The transverse-field Ising model on a 15-site fragment of the kagome lattice, at Γ = 0.5

With Pauli matrices on 15 sites, H = C − Γ Σ Xᵢ and C = Σ J ZᵢZⱼ over 18 bonds:
J = 1 on the path 5–6–…–11, 1–2, 1–3, 2–3, 2–4, 4–8, 4–9, 7–12, 8–12, 12–14, 13–14, 13–15, 14–15
Bound the lowest energy E₀.

Bounds are rounded outwards (lower ones down, upper ones up), and the values g(b) are rounded down before they are summed. Errors come from the printed bounds.

C is least, −10, in 162 configurations, such as {1,3,4,5,7,10,14} down, which frustrates 1–3, 8–9, 8–12, 13–15. So −10 − 15×0.5 = −17.5 ≤ E₀ ≤ −10. Give each site half of its bonds' energy, of size at most ½Σ|J|. Xᵢ anticommutes with that, so E₀ ≥ −2×√(0.5² + 0.5²) − 6×√(0.5² + 1²) − 6×√(0.5² + 1.5²) − √(0.5² + 2²) ≥ −19.671. That ignores frustration. Sharing out only 0.25C, and bounding the rest by C's minimum, E₀ ≥ −0.75×10 − 2×√(0.5² + 0.125²) − 6×√(0.5² + 0.25²) − 6×√(0.5² + 0.375²) − √(0.5² + 0.5²) ≥ −16.342.

No off-diagonal element is positive, so E₀ ≥ min Hψ/ψ over configurations, for any ψ > 0 (Barta). Take ψ = r^(C/2) with r = 0.573. If flipping site i raises C by 2bᵢ, then Hψ/ψ = Σ g(bᵢ) with g(b) = −b/2 − 0.5×0.573ᵇ, which is at least −2.054 at b = 4, −1.595 at 3, −1.165 at 2, −0.787 at 1, −0.5 at 0, −0.373 at −1, −0.523 at −2, −1.158 at −3, −2.639 at −4. The worst configuration at each value of C:
C | configurations | down spins of the worst | Hψ/ψ
−10 | 162 | {1,3,4,5,7,10,14} | 4g(3) + 2g(2) + 4g(1) + 5g(0) ≥ −14.358
−8 | 972 | {1,3,4,5,7,10,13} | 3g(3) + 3g(2) + 3g(1) + 4g(0) + 2g(−1) ≥ −13.387
−6 | 2646 | {1,3,4,6,10,12} | 3g(3) + 2g(2) + 4g(1) + 3g(0) + g(−1) + 2g(−2) ≥ −13.182
−4 | 4536 | {1,3,4,5,7,10} | 3g(3) + 2g(2) + 3g(1) + 3g(0) + g(−1) + 2g(−2) + g(−3) ≥ −13.553
−2 | 5778 | {2,6,10,14} | 2g(3) + 2g(2) + 2g(1) + 4g(0) + 4g(−1) + g(−4) ≥ −13.225
0 | 5940 | {2,6,10,13} | g(3) + 3g(2) + 2g(1) + 3g(0) + 4g(−1) + g(−3) + g(−4) ≥ −13.453
2 | 5046 | {1,6,10,13} | 4g(2) + 2g(1) + 2g(0) + 4g(−1) + 2g(−3) + g(−4) ≥ −13.681
4 | 3600 | {1,5,10,13} | 3g(2) + 2g(1) + 3g(0) + 3g(−1) + 3g(−3) + g(−4) ≥ −13.801
6 | 2198 | {1,5,11,13} | 2g(2) + 2g(1) + 4g(0) + 2g(−1) + 4g(−3) + g(−4) ≥ −13.921
8 | 1140 | {1,5,10} | 2g(2) + 2g(1) + 2g(0) + 2g(−1) + 2g(−2) + 4g(−3) + g(−4) ≥ −13.967
10 | 498 | {1,5,11} | g(2) + 2g(1) + 3g(0) + g(−1) + 2g(−2) + 5g(−3) + g(−4) ≥ −14.087
12 | 184 | {5,10} | g(2) + 2g(1) + g(0) + g(−1) + 4g(−2) + 5g(−3) + g(−4) ≥ −14.133
14 | 54 | {5,11} | 2g(1) + 2g(0) + 4g(−2) + 6g(−3) + g(−4) ≥ −14.253
16 | 12 | {5} | g(1) + g(0) + g(−1) + 5g(−2) + 6g(−3) + g(−4) ≥ −13.862
18 | 2 | {} | 2g(−1) + 6g(−2) + 6g(−3) + g(−4) ≥ −13.471
So Barta's bound is E₀ ≥ −14.358.

The eigenvector certifies −13.05407 ≤ E₀ ≤ −13.05406. It has mean X ≈ 0.58, and weight ≈ 0.57 on the 162 minima of C. Optimized Barta and Rayleigh bounds, with sizes counted after symmetry, and errors from that upper end relative to the 3.05406 that it gains below −10:
  log ψ ∝ C (1 parameter): −14.347 (42%) and −12.792 (8.6%)
  a weight per bond (8 parameters): −13.693 (21%) and −12.886 (5.5%)
  + ZᵢZⱼ at distance 2 (17 parameters, 0.5 s): −13.303 (8.2%) and −13.021 (1.1%)
  + all ZᵢZⱼ (43 parameters, 1 s): −13.233 (5.9%) and −13.040 (0.46%)
  + any function of each bᵢ (48 parameters, 2 s): −13.163 (3.6%) and −13.0448 (0.30%)
Minimizing ⟨H⟩ subject only to ⟨O†O⟩ ≥ 0 needs no enumeration. It gives −14.033 (32%; 136 moments) with O spanned by 1 and single Paulis, −13.597 (18%; 277 moments) with bond ZZ too and −13.101 (1.5%; 1619 moments, 2 s) with all bond strings.

The two simple lower bounds at other fields, each retuned, with wC shared out among the sites and the rest bounded by C's minimum:
Γ | w | anticommutation ≥ | r | Barta ≥ | E₀ ≤
0.25 | 0.15 | −13.18 | 0.464 | −11.93 | −11.21
1 | 0.5 | −22.69 | 0.6932 | −20.07 | −18.45
3 | 1 | −48.79 | 0.859 | −47.35 | −46.35
10 | 1 | −151.20 | 0.9524 | −150.80 | −150.43